Casimir bounds for spins 1 on a 7-site fragment of the face-centred cubic lattice

All 7 sites have spin s = 1. H = Σ J Sᵢ·Sⱼ over 12 bonds:
J = 1 on 1–2, 2–3, 2–4, 2–6, 3–4, 3–5, 3–6, 3–7, 4–5, 4–6, 5–7, 6–7
Bound E₀, the lowest of its 2187 energies, by splitting H into solvable pieces.

Bounds are rounded outwards (lower ones down, upper ones up). Gaps, the slack and its shares come from the printed numbers.

If H is a sum of pieces, E₀ is at least the sum of their lowest eigenvalues. S(A) sums the spins on the sites A, so S(A)² = Σ s(s+1) + 2Σ Sᵢ·Sⱼ. Two such spins of sizes a and b, coupled to c (written a ⊗ b → c), have S(A)·S(B) = [c(c+1) − a(a+1) − b(b+1)]/2. Images are under (4 6)(5 7).

Minimizing each bond, E₀ ≥ −12×1×(1 + 1) = −24. That would need S₃·S(2,4,5,6,7) = −5×2 = −10, below its minimum −6.

A star is a site with some of its neighbours. A linear program shares the couplings among stars:
  0.5 S₃·S(4,5,6,7) ≥ −0.5×1×(4 + 1) = −2.5
  0.5 S₄·S(2,3,5,6) ≥ −0.5×1×(4 + 1) = −2.5; likewise S₆·S(2,3,4,7)
  0.5 S₂·S(1,3,4) ≥ −0.5×1×(3 + 1) = −2; likewise S₂·S(1,3,6)
  0.5 S₅·S(3,4,7) ≥ −0.5×1×(3 + 1) = −2; likewise S₇·S(3,5,6)
Pairs in several pieces get their full J: 2×0.5 = 1 on 1–2, 2–3, 2–4, 3–4, 3–5, 4–5, 4–6, 5–7 (and pairs equivalent by symmetry). So E₀ ≥ −2.5 − 2×2.5 − 2×2 − 2×2 = −15.5. No weights do better: ⟨Sᵢ·Sⱼ⟩ = −2 on 1–2, 4–6; −1 on 2–3, 2–4, 2–6, 3–4, 3–6, 4–5, 6–7; −1.5 on 3–5, 3–7, 5–7 obeys all such inequalities at this energy. But it makes S(2,3,4,6)² = 8 + 2×(−5×1 − 2) = −6, below its minimum 0.

Adding triangles and tetrahedra:
  0.5 S(2,3,4,6)² ≥ 0
  0.5 S(3,5,7)² ≥ 0
  S₁·S₂ ≥ −1×(1 + 1) = −2
  S₄·S₅ ≥ −1×(1 + 1) = −2; likewise S₆·S₇
Subtract the squares' s(s+1) terms, 3.5×2 = 7. So E₀ ≥ −2 − 2×2 − 7 = −13. Bicliques such as S(3,4)·S(2,5,6) gain nothing.

S(A)², S(B)² and S(A)·S(B) commute, so mixed pieces are solvable too, bonded or not:
  (2/3) S₂·S(1,3…7) + (1/6) S(1,3…7)² is least at 1 ⊗ 2 → 1: (2/3)×(−3) + (1/6)×6 = −1
  −(1/3) S₁·S(3…7) + (1/3) S(3…7)² is least at 1 ⊗ 0 → 1: −(1/3)×0 + (1/3)×0 = 0
  (1/3) S₂·S(1,3) ≥ −(1/3)×1×(2 + 1) = −1
  −(2/3) S₅·S(2,6) + (1/6) S(2,6)² is least at 1 ⊗ 2 → 3: −(2/3)×2 + (1/6)×6 = −1/3 [2 images]
  −(1/3) S₄·S₇ ≥ −(1/3)×1×1 = −1/3; likewise S₅·S₆
Pairs in several pieces get their full J: 2/3 + 1/3 = 1 on 1–2, 2–3, 2–4, 3–4, 3–5, 4–5, 4–6, 5–7; 1/3 − 1/3 = 0 on 1–3, 1–4, 1–5; 2/3 − 2/3 = 0 on 2–5; 2/3 + 1/3 − 1/3 − 2/3 = 0 on 4–7 (and pairs equivalent by symmetry). Subtract the squares' s(s+1) terms, (10/3)×2 = 20/3. So E₀ ≥ −1 − 1 − 2×1/3 − 2×1/3 − 20/3 = −10.

Any state's mean energy bounds E₀ from above. A collinear state with 2, 5, 6 down frustrates 2–6, 3–4, 3–7 and gives −9×1 + 3×1 = −6. In a coupled state Sᵢ acts as gᵢS(A) (projection theorem), with g = 1 at first. Joining A to B adds the energy K times the product S(A)·S(B), where K = Σ J gᵢgⱼ over the bonds between them:
  Align S(4,7) to 2: g = 1/2.
  Align S(5,6) to 2: g = 1/2.
  S₁ with S₂, 1 ⊗ 1 → 0: product (0 − 2 − 2)/2 = −2, K = 1, energy −2.
  S₃ with S(4,7), 1 ⊗ 2 → 2: product (6 − 2 − 6)/2 = −1, K = 2×1×(1/2) = 1, energy −1; g scales by (2 − 1)/6 = 1/6 and 5/6.
  S(3,4,7) with S(5,6), 2 ⊗ 2 → 0: product (0 − 6 − 6)/2 = −6, K = 2×1×(1/6)×(1/2) + 4×1×(5/12)×(1/2) = 1, energy −6.
So E₀ ≤ −2 − 1 − 6 = −9, with S = 0.

method | certified E₀ | relative gap to −9.4407
12 bonds | ≥ −24.0000 | 154%
+ 67 stars | ≥ −15.5000 | 64%
+ 8 triangles and tetrahedra | ≥ −13.0000 | 38%
+ 14 bicliques | ≥ −13.0000 | 38%
7 pieces as above | ≥ −10.0000 | 5.9%
SDP, ⟨O†O⟩ ≥ 0 for O linear in the spins (13 moments, <0.1 s) | ≥ −12.7420 | 35%
SDP, O quadratic (140 moments, <0.1 s) | ≥ −9.6539 | 2.3%
collinear | ≤ −6.0000 | 36%
coupled | ≤ −9.0000 | 4.7%
diagonalization (blocks ≤ 105, <0.1 s) | −9.4408 to −9.4407 | 0

Uncertified ⟨Sᵢ·Sⱼ⟩, averaged over images, in the ground state (coupled state in brackets): −1.804 (−2.000) on 1–2, −0.939 (0.000) on 2–3, −0.031 (0.000) on 2–4, −0.207 (−0.500) on 3–4, −0.712 (−0.500) on 3–5, −1.266 (−1.250) on 4–5, −1.413 (−1.250) on 4–6, −0.854 (−1.250) on 5–7. The last split's slack, −9.4407 + 10 = 0.5593, divides among its pieces by how far their means in that state (from unrounded correlations) exceed their minima:
piece | mean | minimum | share with images
−(2/3) S₅·S(2,6) + (1/6) S(2,6)² | −0.223 | −1/3 | 39%
−(1/3) S₁·S(3…7) + (1/3) S(3…7)² | 0.196 | 0 | 35%
(1/3) S₂·S(1,3) | −0.914 | −1 | 15%
−(1/3) S₄·S₇ | −0.305 | −1/3 | 10%
(2/3) S₂·S(1,3…7) + (1/6) S(1,3…7)² | −1 | −1 | 0%
Rounding makes the shares total 99%.

Diagonalization finds S = 0 for the ground state. It puts other total spins, led by 1, above −9.2386, so at least 0.2021 higher.